Two electrons in LiH₄⁵⁺, with neighbouring nuclei 0.8 bohr apart

Nuclei of charges 3, 1, 1, 1 and 1 are fixed with the last four 0.8 bohr from the first, along ±x and ±y. In atomic units and in the continuum, an electron has h = −∇²/2 − Σ Zₖ/rₖ. Bound the lowest level E of H = h₁ + h₂ + 1/r₁₂.

Final and intermediate bounds are rounded outwards (lower ones down, upper ones up). Gaps come from the printed bounds.

1. The united atom. Sharing the kinetic energy and the repulsion as 3/7, 1/7, 1/7, 1/7, 1/7 makes H an average of ions of charge 7. Their bare ground state has ⟨r₁₂⟩ = 5/16, so Bazley's projection gives E ≥ −49 + min(16/5, 147/8) = −45.8.

2. The two lowest levels e₁ and e₂ of h. With K = (κ² − ∇²)/2, each 1/rₖ is K/κ on e^(−κrₖ) and at most K/(2κ) on its K-orthogonal complement (Coulomb Sturmians). In K's inner product their normalized overlap is S = (1 + κd)e^(−κd) at distance d. So h's nth level is at least −κ²/2 if Σ Zₖ + λₙ ≤ 2κ, where λₙ is the nth largest eigenvalue of SₖₗZₗ.
At κ = 5.05, S is at most 0.0887 (d = 0.8), 0.0222 (d = 0.8√2) and 0.0029 (d = 1.6), and λ₁ is at most the largest row sum with the weights 1, 0.13, 0.13, 0.13, 0.13:
nucleus 1: 3 + 0.52·0.0887 ≤ 3.047
nuclei 2, 3, 4 and 5: 1 + (3·0.0887 + 0.26·0.0222 + 0.13·0.0029)/0.13 ≤ 3.095
As 7 + 3.095 ≤ 2·5.05, e₁ ≥ −5.05²/2 ≥ −12.76.
At κ = 4.07, S, rounded up by less than 0.001, is 0.165, 0.057 and 0.012, and by interlacing λ₂ is at most the largest absolute row sum after removing nucleus 1:
nuclei 2, 3, 4 and 5: 1 + 2·0.057 + 0.012 = 1.126
As 7 + 1.126 ≤ 2·4.07, e₂ ≥ −8.29. Without repulsion, E ≥ −2·12.76 = −25.52.

3. Projecting on the unknown orbital. With Δ = e₂ − e₁, the dipole sum rule limits each coordinate's variance in h's ground state to 1/(2Δ), so ⟨r₁₂⟩ ≤ √(3/Δ) for two electrons in it. Bazley's bound 2e₁ + min(√(Δ/3), Δ) rises with both levels, so their lower bounds may stand in.
E ≥ −2·12.76 + min(√(4.47/3), 4.47) ≥ −24.30.

4. A trial state. Put both electrons in e^(−s) at nucleus 1, with s = 2.9r. Its kinetic energy is (1/2)·2.9², its self-repulsion is (5/8)·2.9, and its potential is 2.9·v(s), with v = 1/s − (1/s + 1)e^(−2s).
Charge 3 at the centre: v = 1.
Charge 4 at distance 0.8: s = 2.32 and v ≥ 0.41721.
So E ≤ 2.9² − 5.8·(3 + 4·0.41721) + (5/8)·2.9 ≤ −16.85.

Result: −24.30 ≤ E ≤ −16.85. Relative to the trial state's total binding, 16.85, the gaps are 172% (united atom), 51.5% (no repulsion) and 44.2% (sum rule). A Gaussian basis gives e₁ ≈ −9.42 and e₂ ≈ −5.04 (uncertified), with which step 3 would give −17.63.

Second case. Nuclei of charges 3, 1, 1, 1 and 1 are fixed with the last four 1.1 bohr from the first, along ±x and ±y.

1. The united atom. As in the last case.

2. The two lowest levels e₁ and e₂ of h.
At κ = 5.01, S is at most 0.0264 (d = 1.1), 0.0037 (d = 1.1√2) and 0.0002 (d = 2.2), and λ₁ is at most the largest row sum with the weights 1, 0.04, 0.04, 0.04, 0.04:
nucleus 1: 3 + 0.16·0.0264 ≤ 3.005
nuclei 2, 3, 4 and 5: 1 + (3·0.0264 + 0.08·0.0037 + 0.04·0.0002)/0.04 ≤ 2.988
As 7 + 3.005 ≤ 2·5.01, e₁ ≥ −5.01²/2 ≥ −12.56.
At κ = 4.02, S, rounded up by less than 0.001, is 0.066, 0.014 and 0.002, and by interlacing λ₂ is at most the largest absolute row sum after removing nucleus 1:
nuclei 2, 3, 4 and 5: 1 + 2·0.014 + 0.002 = 1.03
As 7 + 1.03 ≤ 2·4.02, e₂ ≥ −8.09. Without repulsion, E ≥ −2·12.56 = −25.12.

3. Projecting on the unknown orbital.
E ≥ −2·12.56 + min(√(4.47/3), 4.47) ≥ −23.90.

4. A trial state. Put both electrons in e^(−s) at nucleus 1, with s = 2.8r. Its kinetic energy is (1/2)·2.8², its self-repulsion is (5/8)·2.8, and its potential is 2.8·v(s), with v = 1/s − (1/s + 1)e^(−2s).
Charge 3 at the centre: v = 1.
Charge 4 at distance 1.1: s = 3.08 and v ≥ 0.32187.
So E ≤ 2.8² − 5.6·(3 + 4·0.32187) + (5/8)·2.8 ≤ −14.41.

Result: −23.90 ≤ E ≤ −14.41. Relative to the trial state's total binding, 14.41, the gaps are 218% (united atom), 74.3% (no repulsion) and 65.9% (sum rule). A Gaussian basis gives e₁ ≈ −8.13 and e₂ ≈ −4.42 (uncertified), with which step 3 would give −15.15.